One electron on the bare nuclei of C₃H₅OP (SMILES C=C(P)C=O)

The 10 nuclei of C₃H₅OP are fixed by this idealized Z-matrix, in bohr and degrees:
C1
C2 C1 2.55
P3 C2 3.5 C1 120
C4 C2 2.8 C1 119 P3 180
O5 C4 2.3 C2 123 C1 180
H6 C1 2.05 C2 122 P3 0
H7 C1 2.05 C2 122 P3 180
H8 P3 2.65 C2 98 C1 100
H9 P3 2.7 C2 97 C1 −165
H10 C4 2.1 C2 116 C1 0
One nonrelativistic electron in ℝ³ has H = −½Δ − Σ Zᵢ/rᵢ in atomic units. We enclose the deepest levels of this ion, C₃H₅OP⁴⁵⁺.

Bounds are rounded outwards (lower ones down, upper ones up). Percentages come from the printed numbers.

Near a nucleus Z, the other 9 attract by Φ + U₁ + U₂ + …, where the multipole Uₗ has the angular mean square (Mₗrˡ)²/(2l+1), so M₁ is the field. Its 1s level should be near e = −Z²/2 − Φ. Distances are shown rounded, but all sums use them unrounded.
P3: Φ = 6/5.26 + 6/3.5 + 6/5.49 + 8/5.95 + 1/5.54 + 1/7.19 + 1/2.65 + 1/2.7 + 1/7.38 ≈ 6.494, so e ≈ −118.994. The fields, 0.49 from C2, 0.23 from O5, 0.22 from C1, 0.20 from C4 and 5 more, combine to M₁ = 1.08; M₂ = 0.162 and M₃ = 0.061.
O5: Φ = 6/6.73 + 6/4.49 + 15/5.95 + 6/2.3 + 1/8.49 + 1/7.34 + 1/6.43 + 1/4.71 + 1/3.83 ≈ 8.240, so e ≈ −40.240. The fields, 1.1 from C4, 0.42 from P3, 0.30 from C2, 0.13 from C1 and 5 more, combine to M₁ = 1.88; M₂ = 0.553 and M₃ = 0.218.

Cutting space into disjoint balls and their exterior, with Neumann conditions, lowers every level. For a nucleus alone in a ball of radius d, the slopes of hydrogen's regular s and p solutions at Zd give floors, in units of Z²: P (d = 1) has its first two levels above −0.501×225 and −0.126×225; O (d = 1) has its first two levels above −0.501×64 and −0.159×64; C (d = 0.7) has no level under −0.522×36; H (d = 0.6) has no level under −2.557. In P3's ball the others attract by at most Σ Z/(distance − 1) ≈ 6/4.26 + 6/2.5 + 6/4.49 + 8/4.95 + 1/4.54 + 1/6.19 + 1/1.65 + 1/1.7 + 1/6.38, which rounds up to 8.5. The exterior's potential is harmonic, so it is lowest on some ball's surface. For each ball, here are that attraction, the floors under its first two levels, and the floor under the potential on its surface.
ball | others | first | second | surface
C1 | 11.5 | −30.3 | – | −20.1
C2 | 15.0 | −33.8 | – | −23.6
P3 | 8.5 | −121.3 | −36.9 | −23.5
C4 | 14.1 | −32.9 | – | −22.7
O5 | 11.6 | −43.7 | −21.8 | −19.6
H9 (the worst H) | 13.5 | −16.1 | – | −15.2
So at most 2 levels lie under ρ = −36.9, set by P3's second level, and the ground energy is at least −121.3, against −1058 for the united atom. The balls tried give no ρ a full hartree above the 1s levels of C, so those aren't enclosed.

With that count, Temple's lower bound lies about σ²/(−36.9 − e) under the energy of a trial function with variance σ². A plain 1s has σ² ≈ M₁²/Z² + 9M₂²/2Z⁴ + 45M₃²/Z⁶. The factor 1 + Σ Uₗ(1/(lZ²) + r/((l+1)Z)), over l ≤ L, cancels those multipoles and gains about 9M₁²/4Z⁴ + 15M₂²/2Z⁶ + 525M₃²/8Z⁸.
P3: σ² ≈ 1.08²/225 + 0.162²/11250 + 0.061²/253125 ≈ 0.0052, and with every remainder bounded it is at most 0.0053, costing 0.0053/82.1 = 6.5×10⁻⁵. Polarizing gains 5.2×10⁻⁵ + 1.7×10⁻⁸ + 9.5×10⁻¹¹, and leaves σ² ≤ 2.6×10⁻⁶, 3.6×10⁻⁸, 2.0×10⁻⁸ for L = 1, 2, 3.
O5: σ² ≈ 1.88²/64 + 0.553²/910 + 0.218²/5825 ≈ 0.056, and with every remainder bounded it is at most 0.056, costing 0.056/3.34 = 0.017. Polarizing gains 0.0019 + 8.7×10⁻⁶ + 1.9×10⁻⁷, and leaves σ² ≤ 0.00050, 4.3×10⁻⁵, 3.1×10⁻⁵ for L = 1, 2, 3.

Lehmann's method treats the 2 functions together: if (H−λ)(H−ρ) is negative on the span of m of them, m levels lie between λ and ρ. Terms between sites are bounded by Cauchy–Schwarz. This and Ritz's upper bounds take 0.2 s of interval arithmetic. The table has each level's enclosure without polarization, its widths before rounding as L grows, and the best enclosure.
level | near | L=0 | widths at L=1, 2, 3 | best | width/Φ
1 | P3 | [−118.993739, −118.993674] | 3×10⁻⁸, 4×10⁻¹⁰, 2×10⁻¹⁰ | [−118.993726800, −118.993726798] | 3×10⁻⁸%
2 | O5 | [−40.257, −40.240] | 0.0001, 1×10⁻⁵, 8×10⁻⁶ | [−40.242232, −40.242222] | 0.0001%

To more digits O5's e is in [−40.2402648, −40.2402647], so level 2 lies between 0.00195 and 0.00197 below it. The balls' −121.3 was 1.9% too low.